Barta bounds for the 6fσ level of CB¹⁰⁺ at R = 5

An electron in ℝ³ has H = −½Δ − 6/r_A − 5/r_B in atomic units, with A and B fixed 5 apart. With ξ = (r_A+r_B)/5 and η = (r_B−r_A)/5, 6fσ is f(ξ)g(η), where f has 2 nodes and g has 3 nodes. We enclose its energy E without any integral.

Bounds are rounded outwards (lower ones down, upper ones up). Gaps come from the printed bounds.

For E = −(2/25)p², 2r_Ar_B(H−E) acts on fg as the sum of
X = −(ξ²−1)∂² − 2ξ∂ + p²(ξ²−1) − 55ξ and Y = −(1−η²)∂² + 2η∂ + p²(1−η²) − 5η.
X's third eigenvalue α and Y's fourth β grow with p and cancel at 6fσ, so α + β ≥ 0 at some p proves E ≥ −(2/25)p². Barta's inequality, applied between the nodes, keeps them within the ranges of Xf/f and Yg/g for trial functions with the right numbers of nodes. These ratios have poles unless Xf and Yg vanish at the nodes.

From below, take p = 4.7, t = (ξ−1)/(ξ+1) in [0,1), and f = (ξ+1)^(4.852) e^(−4.7ξ)h(t). Then Xf/f has the term (9.4×5.852 − 55)ξ ≥ 0.0088, and the rest is −50.4608 − 23.5419t − [t(1−t)²h″ + (1 − 11.096t − 8.704t²)h′]/h. Put h = (t−0.0457)(t−0.2093)exp(∫v dt) with v ≈ 0.4123 − 0.0718t, which makes Xf vanish at 0.0457 and 0.2093. That makes the rest
−24.2135 − 0.2762t + 0.8612t² − 0.5594t³ + 0.0695t⁴ − 0.0052t⁵,
whose turning and end values are −24.2135 at t = 0, −24.2386 at 0.20 and −24.1236 at 1. Adding the ξ term's 0.0088, α ≥ −24.230.
Put g = (η+0.849)(η−0.364)(η−0.902)exp(∫v dη) with v = ℓ + (η+0.849)(η−0.364)(η−0.902)(−0.62), where ℓ ≈ 0.6614 + 2.3392η − 0.4450η² has the least degree that makes Yg vanish at −0.849, 0.364 and 0.902. Then Yg/g = 22.09 − 5η − 22.09η² − (1−η²)(3.0408 + 2.3652η + 5.8092η² − 1.6509η³ − 3.4398η⁴ + 0.2312η⁵ + 0.3844η⁶) + 2η(0.4886 + 2.8020η − 0.1865η² − 0.62η³) − (−5.6089 − 6.0717η − 18.3098η² + 1.6359η³ + 3.72η⁴), the last bracket coming from differentiating the factor (η+0.849)(η−0.364)(η−0.902). That is
24.6581 − 0.3162η − 0.9446η² + 2.0072η³ + 4.2890η⁴ − 1.8821η⁵ − 3.8242η⁶ + 0.2312η⁷ + 0.3844η⁸,
whose turning and end values are 24.5227 at η = −1, 24.6741 at −0.85, 24.5933 at −0.54, 24.6801 at −0.13, 24.5599 at 0.30, 25.0858 at 0.83 and 24.6028 at 1. So β ≥ 24.522, α + β ≥ 0.292, and E ≥ −(2/25)(4.7)² ≥ −1.768. Here and below, coefficients are shown rounded, but each step and value uses the exact ones.

From above, take p = 4.675, and f = (ξ+1)^(4.882) e^(−4.675ξ)h(t). Then Xf/f has the term (9.35×5.882 − 55)ξ ≤ −0.0033, and the rest is −50.5287 − 23.8339t − [t(1−t)²h″ + (1 − 10.936t − 8.764t²)h′]/h. Put h = (t−0.0463)(t−0.2112)exp(∫v dt) with v ≈ 0.4315 − 0.1193t, which makes Xf vanish at 0.0463 and 0.2112. That makes the rest
−24.6271 + 0.0615t + 0.0944t² − 0.8556t³ + 0.1315t⁴ − 0.0142t⁵,
whose turning and end values are −24.6271 at t = 0, −24.6177 at 0.20 and −25.2096 at 1. Adding the ξ term's −0.0033, α ≤ −24.620.
Put g = (η+0.849)(η−0.349)(η−0.901)exp(∫v dη) with v = ℓ + (η+0.849)(η−0.349)(η−0.901)(−0.55), where ℓ ≈ 0.6070 + 2.3273η − 0.3688η² has the least degree that makes Yg vanish at −0.849, 0.349 and 0.901. Then Yg/g = 21.8556 − 5η − 21.8556η² − (1−η²)(2.9497 + 2.2233η + 5.7102η² − 1.3179η³ − 2.9898η⁴ + 0.1631η⁵ + 0.3025η⁶) + 2η(0.4601 + 2.7380η − 0.1482η² − 0.55η³) − (−5.5785 − 5.6186η − 17.7893η² + 1.3305η³ + 3.3η⁴)
= 24.4844 − 0.6844η − 1.3508η² + 1.9142η³ + 4.3001η⁴ − 1.4809η⁵ − 3.2923η⁶ + 0.1631η⁷ + 0.3025η⁸,
whose turning and end values are 24.5319 at η = −1, 24.6097 at −0.89, 24.5106 at −0.55, 24.5596 at −0.22, 24.1975 at 0.42, 24.5856 at 0.87 and 24.3557 at 1. So β ≤ 24.610, α + β ≤ −0.01, and E ≤ −(2/25)(4.675)² ≤ −1.7484.

At p = 4.7, α's floor −24.230 becomes −34.77 with the node 0.0457 at 0.0357, −314.64 with the node 0.0457 at 0.0557, −158.62 with the node 0.2093 at 0.1993 and −27.59 with the node 0.2093 at 0.2193. At p = 4.7, β's floor 24.522 becomes 21.82 with the node −0.849 at −0.899, 19.11 with the node −0.849 at −0.799, 22.95 with the node 0.364 at 0.314, 23.56 with the node 0.364 at 0.414, 12.19 with the node 0.902 at 0.852, 5.96 with the node 0.902 at 0.952 and 23.34 without the coefficient −0.62. Without (ξ+1)^(4.852), Xf/f would fall like −45.6ξ and give no bound.

Tuning p, the nodes and the polynomials in the two exponents, of the listed degrees in t and η, gives these bounds on E. It starts from a fit to the finite-difference results below. The slack is how far the floors lie under α and β at the true p.
degrees | lower | upper | gap/(−E) | slack under α, β | time
2, 3 | −1.778 | −1.734 | 2.5% | 0.009, 0.7 | 0.2 s
2, 4 | −1.7554 | −1.7501 | 0.30% | 0.009, 0.08 | 0.1 s
3, 5 | −1.7546 | −1.7501 | 0.26% | 6×10⁻⁵, 0.07 | 0.2 s
3, 6 | −1.75275 | −1.75211 | 0.037% | 6×10⁻⁵, 0.01 | 0.2 s
4, 7 | −1.75269 | −1.75214 | 0.031% | 1×10⁻⁵, 0.01 | 0.2 s
5, 9 | −1.752392 | −1.752328 | 0.0037% | <10⁻⁶, 0.001 | 0.3 s
6, 11 | −1.7523569 | −1.7523495 | 0.00042% | <10⁻⁶, 9×10⁻⁵ | 0.3 s

Finite differences, uncertified, give E ≈ −1.75235 and α = −β ≈ −24.54, with f vanishing at t ≈ 0.046 and 0.211 and g vanishing at η ≈ −0.849, 0.354 and 0.901.